Magnetization steps of spins 3/2 on a pentagonal bipyramid

All 7 sites have spin s = 3/2. H = Σ J Sᵢ·Sⱼ over 15 bonds:
J = 4 on 1–2, 1–5, 2–3, 3–4, 4–5
J = 3 on 1–6, 1–7, 2–6, 2–7, 3–6, 3–7, 4–6, 4–7, 5–6, 5–7
Bound the lowest energy E(S) of each total spin. With M the total Sᶻ, which M are provably the ground state's in H − hM?

Bounds on E(S) are rounded outwards (lower ones down, upper ones up). Gaps, steps and percentages come from the printed numbers.

The polarized state has E(21/2) = 5×9 + 10×6.75 = 112.5. A magnon Σ uᵢS⁻ᵢ lowers this by ε if εuᵢ = Σⱼ J sⱼ(uᵢ − uⱼ). Here Σⱼ J sⱼ is 21 on {1…5} and 22.5 on {6,7}, which leads to ε(ε − 45/2)(ε − 63/2)(ε² − 48ε + 531)² = 0. The largest ε is 31.5. With each spin split into 2s spins 1/2, magnons are bosons whose hard cores and SᶻSᶻ repulsion (J > 0) only raise the energy, so E(21/2 − k) ≥ 112.5 − 31.5k, and ε is the saturation field. A mode with this ε has u = 2 on {1…5} and −5 on {6,7}.

For S = 5/2, split H − 11.25M into solvable pieces and their symmetry images, whose minima add up to a lower bound. S(A) sums the spins on the sites A, and a ⊗ b → c gives the sizes of two spins and of their sum. M′ is a piece's own M:
  S₁·S₂ − 1.125M′ is least at 3/2 ⊗ 3/2 → 1: −2.75 − 1.125×1 = −3.875; likewise S₁·S₅, S₂·S₃, S₃·S₄ and S₄·S₅
  0.75 S(1,2,6)² − 2.25M′ is least at spin 1/2: 0.75×0.75 − 2.25×(1/2) = −0.5625 [10 images]
Bonds in several pieces get their full J: 2×1.5 + 1 = 4 on 1–2; 2×1.5 = 3 on 1–6 (and bonds equivalent by symmetry). The pieces' fields total 4×2.25 + 2×1.125 = 11.25 on 1…5; 5×2.25 = 11.25 on 6, 7. Subtract the squares' s(s+1) terms, 84.375. The sum is −5×3.875 − 10×0.5625 − 84.375 = −109.375, so at M = S, E(S) ≥ −109.375 + 11.25S.

A moment bound minimizes ⟨H⟩ requiring only ⟨O†O⟩ ≥ 0 for spin polynomials O of a given degree (at degree 3, scalars and vectors on connected sites), and that S² acts as S(S+1) in the moments used. From degree 2 it also uses two facts about a sector's lowest state: ⟨[H, Sᵢ·Sⱼ×Sₖ]⟩ = 0, and ⟨[O, [H, O]]⟩ ≥ 0 for O = Σ c Sᵢ·Sⱼ. At S = 5/2 the sizes are 4 (<0.1 s), 29 (<0.1 s) and 146 (0.4 s) moments. Certified bounds on E(S), with the pieces retuned for each S:
S | multiplets | magnons ≥ | pieces ≥ | degree 1 ≥ | degree 2 ≥ | degree 3 ≥ | trial ≤
19/2 | 6 | 81.00 | 78.85 | 61.49 | 80.61 | 80.99 | 81.00
17/2 | 21 | 49.50 | 45.22 | 32.99 | 51.72 | 52.49 | 52.51
15/2 | 56 | 18.00 | 16.87 | 7.49 | 25.88 | 26.99 | 27.01
13/2 | 119 | −13.50 | −9.38 | −15.01 | 3.08 | 4.36 | 4.51
11/2 | 210 | −45.00 | −32.50 | −34.51 | −16.59 | −15.36 | −14.99
9/2 | 315 | −76.50 | −51.25 | −50.19 | −33.10 | −32.08 | −31.49
7/2 | 400 | −108.00 | −70.00 | −62.80 | −46.60 | −45.71 | −45.23
5/2 | 426 | −139.50 | −81.25 | −72.52 | −57.10 | −56.15 | −55.73
3/2 | 364 | −171.00 | −92.50 | −79.34 | −64.60 | −63.28 | −62.47
1/2 | 210 | −202.50 | −93.75 | −83.24 | −68.98 | −67.46 | −66.63
At S = 1/2 the degree 3 minimization didn't converge, so that bound holds but may be needlessly low.

Relative to the spectrum's width, about 112.5 + 66.63 = 179.13, the worst gaps to the trial energies are 76% for magnons (at S = 1/2), 17% for pieces (at S = 3/2), 11% for degree 1 (at S = 11/2), 1.3% for degree 2 (at S = 1/2) and 0.46% for degree 3 (at S = 1/2).

M = S is lowest wherever its trial energy − hS is below the lower bound − hS′ of every other spin S′. That proves these steps below saturation:
  M = 1/2 between h = 0 and −63.28 + 66.63 = 3.35
  M = 3/2 between h = −62.47 + 67.46 = 4.99 and −56.15 + 62.47 = 6.32
  M = 5/2 between h = −55.73 + 63.28 = 7.55 and −45.71 + 55.73 = 10.02
  M = 7/2 between h = −45.23 + 56.15 = 10.92 and −32.08 + 45.23 = 13.15
  M = 9/2 between h = −31.49 + 45.71 = 14.22 and −15.36 + 31.49 = 16.13
  M = 11/2 between h = −14.99 + 32.08 = 17.09 and 4.36 + 14.99 = 19.35
  M = 13/2 between h = 4.51 + 15.36 = 19.87 and 26.99 − 4.51 = 22.48
  M = 15/2 between h = 27.01 − 4.36 = 22.65 and 52.49 − 27.01 = 25.48
  M = 17/2 between h = 52.51 − 26.99 = 25.52 and 81 − 52.51 = 28.49
  M = 19/2 between h = 81 − 52.49 = 28.51 and 112.5 − 81 = 31.5
The widest of these, at 1/21 of the full M, spans 11% of the saturation field.